Magnetization steps of spins 1/2 and 3/2 on an elongated square pyramid

Sites 1…5, 7, 9 have spin s = 1/2; sites 6, 8 have spin s = 3/2. H = Σ J Sᵢ·Sⱼ over 16 bonds:
J = 2 on 1–2, 1–4, 1–5, 2–3, 3–4, 3–7
J = 1 on 1–9, 2–6, 2–9, 3–9, 4–8, 4–9, 5–6, 5–8, 6–7, 7–8
Bound the lowest energy E(S) of each total spin. With M the total Sᶻ, which M are provably the ground state's in H − hM?

Bounds on E(S) are rounded outwards (lower ones down, upper ones up), and the largest ε is rounded up. Gaps, steps and percentages come from the printed numbers.

The polarized state has E(13/2) = 6×0.5 + 4×0.25 + 6×0.75 = 8.5. A magnon Σ uᵢS⁻ᵢ lowers this by ε if εuᵢ = Σⱼ J sⱼ(uᵢ − uⱼ). Here Σⱼ J sⱼ is 3.5 on {1,3}, 4 on {2,4,5,7}, 1.5 on {6,8} and 2 on {9}, which leads to ε(ε² − (11/2)ε + 21/4)(ε² − (15/2)ε + 13)(ε⁴ − 15ε³ + (155/2)ε² − (1281/8)ε + 429/4) = 0. The largest ε is the top root of ε⁴ − 15ε³ + (155/2)ε² − (1281/8)ε + 429/4, just under 6.3309. With each spin split into 2s spins 1/2, magnons are bosons whose hard cores and SᶻSᶻ repulsion (J > 0) only raise the energy, so E(13/2 − k) ≥ 8.5 − 6.3309k, and ε is the saturation field.

For S = 5/2, split H − (3/4)M into solvable pieces, whose minima add up to a lower bound. S(A) sums the spins on the sites A, and a ⊗ b → c gives the sizes of two spins and of their sum. M′ is a piece's own M:
  (3/8) S₁·S₉ − (3/8)M′ is least at 1/2 ⊗ 1/2 → 0: (3/8)×(−3/4) − (3/8)×0 = −9/32; likewise S₃·S₉
  (33/32) S₁·S(2,4,5) is least at 1/2 ⊗ 3/2 → 1: (33/32)×(−5/4) = −165/128; likewise S₃·S(2,4,7)
  (3/16) S₂·S(1,3,6) is least at 1/2 ⊗ 5/2 → 2: (3/16)×(−7/4) = −21/64; likewise S₄·S(1,3,8)
  (3/8) S₂·S(1,3,6,9) is least at 1/2 ⊗ 3 → 5/2: (3/8)×(−2) = −3/4; likewise S₄·S(1,3,8,9)
  (25/32) S₅·S(1,6,8) is least at 1/2 ⊗ 7/2 → 3: (25/32)×(−9/4) = −225/128; likewise S₇·S(3,6,8)
  (1/8) S₆·S(2,5) − (3/16)M′ is least at 3/2 ⊗ 1 → 1/2: (1/8)×(−5/2) − (3/16)×(1/2) = −13/32; likewise S₆·S(2,7), S₈·S(4,5) and S₈·S(4,7)
  (5/32) S(1,2,9)² is least at spin 1/2: (5/32)×(3/4) = 15/128; likewise S(1,4,9)², S(2,3,9)² and S(3,4,9)²
  (3/32) S(1,6)·S(2,5) − (3/16)M′ is least at 2 ⊗ 1 → 1: (3/32)×(−3) − (3/16)×1 = −15/32; likewise S(1,8)·S(4,5), S(2,7)·S(3,6) and S(3,8)·S(4,7)
Bonds in several pieces get their full J: 33/32 + 3/8 + 5/16 + 3/16 + 3/32 = 2 on 1–2; 33/32 + 25/32 + 2×3/32 = 2 on 1–5; 3/8 + 2×5/16 = 1 on 1–9, 2–9; 3/8 + 3/16 + 2×1/8 + 2×3/32 = 1 on 2–6; 25/32 + 1/8 + 3/32 = 1 on 5–6 (and bonds equivalent by symmetry). The pieces' fields total 3/8 + 2×3/16 = 3/4 on 1, 3; 4×3/16 = 3/4 on 2, 4…8; 2×3/8 = 3/4 on 9. Subtract the squares' s(s+1) terms, 45/32. The sum is −2×9/32 − 2×165/128 − 2×21/64 − 2×3/4 − 2×225/128 − 4×13/32 + 4×15/128 − 4×15/32 − 45/32 = −53/4, so at M = S, E(S) ≥ −53/4 + (3/4)S.

A moment bound minimizes ⟨H⟩ requiring only ⟨O†O⟩ ≥ 0 for spin polynomials O of a given degree (at degree 3, scalars and vectors on connected sites), and that S² acts as S(S+1) in the moments used. From degree 2 it also uses two facts about a sector's lowest state: ⟨[H, Sᵢ·Sⱼ×Sₖ]⟩ = 0, and ⟨[O, [H, O]]⟩ ≥ 0 for O = Σ c Sᵢ·Sⱼ. At S = 5/2 the sizes are 16 (<0.1 s), 153 (0.2 s) and 600 (0.6 s) moments. Certified bounds on E(S), with the pieces retuned for each S:
S | multiplets | magnons ≥ | pieces ≥ | degree 1 ≥ | degree 2 ≥ | degree 3 ≥ | trial ≤
11/2 | 8 | 2.169 | 2.000 | −7.868 | 2.153 | 2.169 | 2.170
9/2 | 29 | −4.162 | −4.000 | −12.593 | −3.094 | −3.046 | −3.045
7/2 | 64 | −10.493 | −8.500 | −16.346 | −7.065 | −7.015 | −7.008
5/2 | 97 | −16.824 | −11.375 | −19.083 | −10.048 | −10.026 | −10.024
3/2 | 104 | −23.155 | −11.500 | −19.200 | −10.162 | −10.142 | −10.140
1/2 | 69 | −29.486 | −11.500 | −18.097 | −8.945 | −8.909 | −8.906

Relative to the spectrum's width, about 8.5 + 10.14 = 18.64, the worst gaps to the trial energies are 110% for magnons (at S = 1/2), 14% for pieces (at S = 1/2), 54% for degree 1 (at S = 11/2), 0.31% for degree 2 (at S = 7/2) and 0.038% for degree 3 (at S = 7/2).

M = S is lowest wherever its trial energy − hS is below the lower bound − hS′ of every other spin S′. That proves these steps below saturation:
  M = 3/2 between h = 0 and −10.026 + 10.14 = 0.114
  M = 5/2 between h = −10.024 + 10.142 = 0.118 and −7.015 + 10.024 = 3.009
  M = 7/2 between h = −7.008 + 10.026 = 3.018 and −3.046 + 7.008 = 3.962
  M = 9/2 between h = −3.045 + 7.015 = 3.97 and 2.169 + 3.045 = 5.214
  M = 11/2 between h = 2.17 + 3.046 = 5.216 and 8.5 − 2.17 = 6.33
The widest of these, at 5/13 of the full M, spans 46% of the saturation field. With the upper and lower bounds swapped, the same test shows that S = 1/2 is never lowest at any h ≥ 0.